Two-orbital bosons with pair exchange on the square brush at filling 1/2

Each site of the infinite square brush (a square lattice of A sites, each with one B site hanging from it) holds any number of bosons a and b, with n = n_a + n_b. An A site (1/2 of all) has 4 square bonds and 1 pendant bond, and a B site has 1 pendant bond.
H = −Σ_square K_ij − Σ_pendant K_ij + Σ u_i, with K_ij = a_i†a_j + b_i†b_j + h.c. and u = 1.2n(n − 1) − 0.2(a†² + b†²)(a² + b²).
Bound e, the lowest energy per site at mean density ⟨n⟩ = 1/2.

Bounds are rounded outwards (lower ones down, upper ones up). Gaps come from the printed numbers.

Anderson's bound writes H as a sum of overlapping cluster Hamiltonians h, each at least its lowest level. A chemical potential handles the density: replacing u by v = u + 3.1n shifts e by 1.55. Each h conserves N = Σ n, so small N can be diagonalized (levels at or near the minimum are rounded down, to certified floors). For the tail of large N, h is bounded by a sum of one-site floors, since ±K_ij ≤ n_i + n_j, and (a†² + b†²)(a² + b²) ≤ n² gives u ≥ −1.2n + n².
A square bond has h = −K₁₂ + 0.2(v₁ + v₂). On |b, b⟩, |a, b⟩, |a, a⟩, |b², 0⟩, |ab, 0⟩, |a², 0⟩ (symmetrized) it is [1.24, 0, 0, −2, 0, 0; 0, 1.24, 0, 0, −2, 0; 0, 0, 1.24, 0, 0, −2; −2, 0, 0, 1.64, 0, −0.08; 0, −2, 0, 0, 1.72, 0; 0, 0, −2, −0.08, 0, 1.64]. For N = 0…4 the lowest levels are 0, −0.38, −0.6064, −0.605, −0.447. For whole n the floor is 0.2n² − 0.62n ≥ 0.3n − 1.04 on each end, so h ≥ 0.3N − 2.08, which is at least −0.58 from N = 5 on.
A pendant bond, from A to B, has h = −K₁₂ + 0.2v₁ + v₂. For N = 0…3 the lowest levels are 0, 0.267, 0.801, 1.725. For whole n the floor is 0.2n² − 0.62n ≥ n − 3.28 on A and n² + 0.9n ≥ n on B, so h ≥ N − 3.28, which is at least 0.72 from N = 4 on.
So e ≥ −1.55 − 0.6064 + 1/2 × 0 ≥ −2.157.

Trial states bound e from above. The best Gutzwiller product of one-site states that was found has probabilities P(0), P(1), … ≈ 0.353, 0.435, 0.176, 0.033, 0.003, <0.001, … with a condensate amplitude of 0.94 on A, and 0.902, 0.095, 0.003, <0.001, … with a condensate amplitude of 0.32 on B. From its unrounded amplitudes, on-site energy 0.295 and hopping −2.051 give e ≤ −1.756. Products of clusters of 2 sites, holding all the pendant bonds, give −1.758.

In the table, a cluster's bonds first have equal weights within a class, each with its share of its ends. Then each u, n and bond gets its own weight. The chemical potential is optimized for every entry. Sectors up to the listed N (lower for a row's smaller clusters) are certified one by one, on symmetric states, which hold the lowest level by Perron–Frobenius. An asterisk means that the tail's floor is reached, so a higher N could do better. Gaps from the reweighted bounds to −1.758 are relative to T = 2.05, the size of the hopping energy in the cluster product.
clusters | sites | N ≤ | states in the largest sector | e ≥ (equal) | e ≥ (reweighted) | gap | seconds
bonds | 2, 2 | 18 | 1330 | −2.156 | −1.959* | 9.8% | 1
pairs of adjacent bonds of one class + pendant bonds | 3, 2 | 16 | 10317 | −2.099 | −1.893* | 6.6% | 4
4-rings + pendant bonds | 4, 2 | 21 | 153010 | −2.067 | −1.869* | 5.4% | 55

For the 4-rings + pendant bonds, leaving the weights of n or of u unoptimized gives −1.989 or −1.900. With all weights free, also making equivalent sites agree on every P(n) up to n = 4 gives −1.853. Thus −1.853 ≤ e ≤ −1.758.

With the hopping scaled by s, using reweighted bonds:
s | e ≥ | Gutzwiller e ≤
1/4 | −0.404 (limited by the tail) | −0.304
1/2 | −0.907 (limited by the tail) | −0.754
3/4 | −1.429 (limited by the tail) | −1.247
5/4 | −2.483 (limited by the tail) | −2.271
3/2 | −3.012 (limited by the tail) | −2.791
2 | −4.070 (limited by the tail) | −3.837
As e is concave in s, the true hopping energy at s = 1 is at least (−4.07 + 1.758)/1 = −2.312 and at most (−1.758 + 0.404)/0.75 < −1.805.